Bose–Hubbard model on the zigzag chain at fixed chemical potential: moment bootstrap

Each site of the infinite zigzag chain (short bonds join i to i + 1, and long bonds i to i + 2) holds any number of bosons, n = b†b. A site has 2 short bonds and 2 long bonds.
H = −Σ_short (b_i†b_j + h.c.) − 0.1 Σ_long (b_i†b_j + h.c.) + 8 Σ n_i(n_i − 1) − 11 Σ n_i.
Bound e, the lowest energy per site over all particle numbers.

Bounds and proved ranges are rounded outwards (lower ends down, upper ends up). Gaps come from the rounded bounds.

For a first lower bound, dropping (b_i − b_j)†(b_i − b_j) ≥ 0 from every bond leaves 8n(n − 1) − 13.2n on each site. For n = 0, 1, 2, … this convex function starts 0, −13.2, −10.4, 8.4, so e ≥ −13.2.

Trial states give the upper bounds −11.0105 from a mean-field product with ⟨n⟩ = 1.04 and |⟨b⟩| = 0.35; −11.1941 from a product of clusters of 4 sites; −11.1490, −11.2656, −11.2657 and −11.2657 from matrix-product states of bond dimension 2, 4, 8 and 12.

The bootstrap works with the moments of a large periodic lattice's ground state, which stays a ground state when averaged over the space group, complex conjugation and the global phase. Let 1 be a neighbour of site 0 across a short bond and 2 be a neighbour across a long bond, and average over the choices. Then
e = −11⟨n⟩ + 8⟨b†²b²⟩ − 2⟨b₀†b₁⟩ − 0.2⟨b₀†b₂⟩.
Minimizing this under constraints that the ground state obeys gives a lower bound. For any operators O, the matrix ⟨O†O′⟩ is positive (positivity), and ⟨[H, O]⟩ = 0 (stationarity). As no O can lower the energy, the matrix G(O, O′) = ½⟨O†[H, O′] + O′†[H, O]⟩ is positive too (stability). For example,
G(b, b) = 11⟨n⟩ − 16⟨b†²b²⟩ + 2⟨b₀†b₁⟩ + 0.2⟨b₀†b₂⟩
G(b†, b†) = −11 + 21⟨n⟩ + 16⟨b†²b²⟩ − 2⟨b₀†b₁⟩ − 0.2⟨b₀†b₂⟩
G(n, n) = 2⟨b₀†b₁⟩ + 0.2⟨b₀†b₂⟩
G(b², b²) = 6⟨b†²b²⟩ − 32⟨b†³b³⟩ + 4⟨b₀†²b₀b₁⟩ + 0.4⟨b₀†²b₀b₂⟩
G(b†b², b†b²) = −5⟨b†²b²⟩ − 37⟨b†³b³⟩ − 16⟨b†⁴b⁴⟩ + 4⟨b₀†²b₀b₁⟩ + 0.4⟨b₀†²b₀b₂⟩ + 2⟨b₀†³b₀²b₁⟩ + 0.2⟨b₀†³b₀²b₂⟩
G(b†², b†²) = −12 + 168⟨n⟩ + 186⟨b†²b²⟩ + 32⟨b†³b³⟩ − 8⟨b₀†b₁⟩ − 0.8⟨b₀†b₂⟩ − 4⟨b₀†²b₀b₁⟩ − 0.4⟨b₀†²b₀b₂⟩
G(b, b†b²) = −5⟨b†²b²⟩ − 16⟨b†³b³⟩ + 2⟨b₀†²b₀b₁⟩ + 0.2⟨b₀†²b₀b₂⟩

The first rung is positivity for the operators 1, b₀², b₀³, and b, b† and n on site 0 and its 4 neighbours. Later rungs add stationarity and stability, which grow with the moments in use, and these groups of operators with their adjoints (not counting any that the first rung has):
hops (8 operators): b_i†b_j, n_j on bonds at site 0
far (48 operators): b within seven steps
two-step (20 operators): b_i†b_k for two-step paths that contain site 0, other than the hops
cubics (42 operators): b_i, n_i b_i, n_i b_j, b_i†b_j² on the hops' bonds
pairs (17 operators): b_i², b_i b_j there
quartics (25 operators): b_i†²b_i², b_i†²b_i b_j, n_i n_j there
integers: ⟨O†(n₀ − m)(n₀ − m − 1)O′⟩ is positive, for m = 0…3 and O of degree 2 or less
Each dual certificate is checked in interval arithmetic. Its residual is controlled by a priori bounds ⟨b†ᵏbᵏ⟩ ≤ 1.9, 1.6, 0.60, 0.21, … for k = 1, 2, …, which follow from G(bᵏ, bᵏ) ≥ 0.

Each row keeps the earlier constraints. Where there was a choice, the first column shows the gap that each candidate would leave, and the best was taken. Gaps to −11.2657 are relative to the size of the best trial state's hopping energy, which is 0.543.
gap if added | added | moments | largest matrix | e ≥ | gap | seconds (other candidates excluded)
– | first rung | 11 | 6 | −14.0451 | 512% | 0.03
– | stationarity and stability | 17 | 6 | −14.0451 | 512% | 0.02
hops 93%, far 512%, two-step 146%, cubics 141%, pairs 512%, quartics 214%, integers 356% | hops | 84 | 14 | −11.7703 | 93% | 0.05
far 93%, two-step 81%, cubics 88%, pairs 92%, quartics 7.8%, integers 83% | quartics | 221 | 39 | −11.3080 | 7.8% | 0.1
far 7.8%, two-step 3.9%, cubics 3.7%, pairs 7.8%, integers 4.8% | cubics | 488 | 39 | −11.2859 | 3.7% | 0.6
far 2.8%, two-step 2.5%, pairs 3.7%, integers 2.8% | two-step | 589 | 59 | −11.2791 | 2.5% | 1
far 2.0%, pairs 2.5%, integers 1.6% | integers | 610 | 59 | −11.2743 | 1.6% | 1
far 1.0%, pairs 1.5% | far | 1191 | 59 | −11.2713 | 1.0% | 7
– | pairs | 1191 | 59 | −11.2711 | 0.99% | 6
The last rung has 175 stationarity equations. Its gap is 62% without stability, 48%* without quartics, 2.7% without hops, 2.2% without cubics, 2.0% without integers, 1.8% without two-step, 1.7% without stationarity, 1.5% without far and 1.0% without pairs. An asterisk means that the solver stalled short of the optimum, and the entry is the best that was certified with those constraints or some of them.

Some optimal moments of the first and last rungs follow. They are uncertified, and quantities at an optimum use their unrounded values. Extremizing a moment on the last rung, with the energy held below the best trial state's, proves a range for it. A dash marks a first-rung moment that isn't in e, or a range that wasn't calculated.
moment | first rung | last rung | proved range
⟨n⟩ | 1.325 | 1.003 | 0.999 to 1.016
⟨b†²b²⟩ | 0.431 | 0.039 | 0.033 to 0.065
⟨b₀†b₁⟩ | 1.325 | 0.267 | 0.257 to 0.294
⟨b₀†b₂⟩ | 1.325 | 0.110 | –
⟨n₀n₁⟩ | – | 0.989 | –
⟨b†³b³⟩ | – | 0.0003 | –
At the last optimum, G(b, b†b²)² ≤ G(b, b) G(b†b², b†b²) reads 0.0929² ≤ 11.0 × 0.385. The bounds leave open whether the density is exactly 1. In all, −11.2711 ≤ e ≤ −11.2657. Fitted to the last rung's moments, the operator A ≈ b₀ + 5.81n₀b₀ − 0.64 Σ_short b_j + 0.52 Σ_long b_j − 0.17n₀ Σ_short b_j − 0.16n₀ Σ_long b_j − 3.4 Σ_short n_j b_j + 0.26 Σ_long n_j b_j has ⟨A†A⟩ = 0.012 before rounding, against 1.0 for its first term alone, so its square is a nearly tight constraint.

With stationarity, stability, hops, quartics and cubics added, at other chemical potentials:
coefficient of Σ n | e ≥ | trial state's e | ⟨n⟩
−3 | −3.332 | −3.265 | 0.916 to 1.003
−7 | −7.284 | −7.265 | 0.981 to 1.005
−15 | −16.45 | −16.20 | 1.28 to 1.72
−19 | −23.34 | −22.89 | 1.61 to 2.02